Ranking four arrangements of BH₃⁶⁺ at R = 0.8 bohr

Two electrons (three for doublets and quartets) move in the continuum around fixed charges Z = 5, 1, 1 and 1. In atomic units Ĥ is the sum of h = −∇²/2 − ΣZ/r for each electron and the Coulomb energies among the electrons and among the centres. With R = 0.8, the shapes are:
(a) H(1), B, H(2) and H(3) lie on a line in that order, with spacing R (C∞v)
(b) B, H(1), H(2) and H(3) lie on a line in that order, with spacing R (C∞v)
(c) H(1), H(2) and H(3) form an equilateral triangle, at a distance R from B at its centre (D3h)
(d) B, H(1), H(2) and H(3) form a regular tetrahedron of edge R (C3v)
How are their lowest singlets, triplets, doublets and quartets ordered?

Bounds are rounded outwards (lower ones down, upper ones up). Widths come from the printed bounds.

Each shape's own Coulomb energy, and certified bounds on its lowest one-electron levels, are:

shape | centres' energy | lower bounds on the levels of h
(a) | 1/0.8 + 2·5/0.8 + 1/1.6 + 5/1.6 + 1/2.4 ≈ 17.917 | 1σ −15.633, 2σ −6.687, 3σ −5.749
(b) | 2·1/0.8 + 5/0.8 + 1/1.6 + 5/1.6 + 5/2.4 ≈ 14.583 | 1σ −14.812, 2σ −6.503, 1π −5.105
(c) | 3·5/0.8 + 3·1/1.386 ≈ 20.915 | 1a₁′ −16.250, 1e′ −6.618, 2a₁′ −6.073
(d) | 3·1/0.8 + 3·5/0.8 = 22.5 | 1a₁ −16.301, 2a₁ −7.737, 1e −6.407

The electrons' repulsion is positive, so filling those levels gives a lower bound, called bare. Bazley's bound restores part of the repulsion, by the Cauchy–Schwarz inequality 1/r₁₂ ≥ (Q r₁₂ Q)⁻¹ on a set Q of orbital pairs. Correlated Gaussians give the upper bound. If that lies below Bazley's bound ρ on the next level of the same symmetry (or a later one, if several are treated together), their residual, weighted by the inverse kinetic energy, gives a third lower bound (Temple and Lehmann). The lowest singlet has no node and so is totally symmetric, while for other spins the lower bounds are taken over every symmetry and Gaussians are tried in the likeliest. The leading configurations' weights are uncertified. Energies below include the centres' own, unrounded. Each enclosure's width is divided by the difference between the table's highest and lowest upper bounds, and braces group overlapping enclosures.

singlet | lowest found | bare | Bazley | best enclosure | width
(a) | ¹Σ⁺ (1σ)² 99% | −13.350 | −10.601 | [−10.3706437, −10.3705782] | 0.0013%
(b) | ¹Σ⁺ (1σ)² 98% | −15.041 | −12.289 | [−12.0752417, −12.0752091] | 0.00066%
(c) | ¹A₁′ (1a₁′)² 99% | −11.585 | −8.839 | [−8.6093478, −8.6093343] | 0.00027%
(d) | ¹A₁ (1a₁)² 98% | −10.102 | −7.426 | [−7.1516575, −7.1516086] | 0.00099%

So (b) < (a) < (c) < (d), with (b) the lowest of these by at least 1.7045654. Of 6 comparisons with the upper bounds, the bare bounds settle 3, Bazley's 6 and the best 6. Without the centres' energy the order is (d) < (c) < (a) < (b).

triplet | lowest found | bare | Bazley | best enclosure | width
(a) | ³Σ⁺ 1σ 2σ 97% | −4.404 | −3.260 | [−3.24372, −3.24237] | 0.025%
(b) | ³Σ⁺ 1σ 2σ 97% | −6.732 | −5.722 | [−5.710419, −5.710121] | 0.0055%
(c) | ³E′ 1a₁′ 1e′ 99% | −1.953 | −0.719 | [−0.703457, −0.702883] | 0.011%
(d) | ³A₁ 1a₁ 2a₁ 99% | −1.538 | −0.329 | [−0.307543, −0.307014] | 0.0098%

So (b) < (a) < (c) < (d), with (b) the lowest of these by at least 2.466401. Of 6 comparisons with the upper bounds, the bare bounds settle 5, Bazley's 6 and the best 6. Without the centres' energy the order is (d) < (c) < (a) < (b).

doublet | lowest found | bare | Bazley | best enclosure | width
(a) | ²Σ⁺ | −20.037 | −15.049 | [−14.8623, −14.7915] | 1.8%
(b) | ²Σ⁺ | −21.544 | −16.835 | [−16.6186, −16.6000] | 0.48%
(c) | ²E′ | −18.203 | −13.018 | [−12.7791, −12.7533] | 0.67%

No doublet was sought for (d). For the others (b) < (a) < (c), with (b) the lowest of these by at least 1.7377. Of 3 comparisons with the upper bounds, the bare bounds settle 0, Bazley's 3 and the best 3. Without the centres' energy the order is (c) < (a) < (b).

quartet | lowest found | bare | Bazley | best enclosure | width
(a) | ⁴Σ⁺ | −10.153 | −7.316 | [−7.316, −7.2848] | 0.83%
(b) | ⁴Π | −11.837 | −8.988 | [−8.988, −8.954] | 0.90%
(c) | ⁴A₂′ | −8.571 | −5.235 | [−5.2093, −5.1951] | 0.38%

No quartet was sought for (d). For the others (b) < (a) < (c), with (b) the lowest of these by at least 1.638. Of 3 comparisons with the upper bounds, the bare bounds settle 1, Bazley's 3 and the best 3. Without the centres' energy the order is (c) < (a) < (b).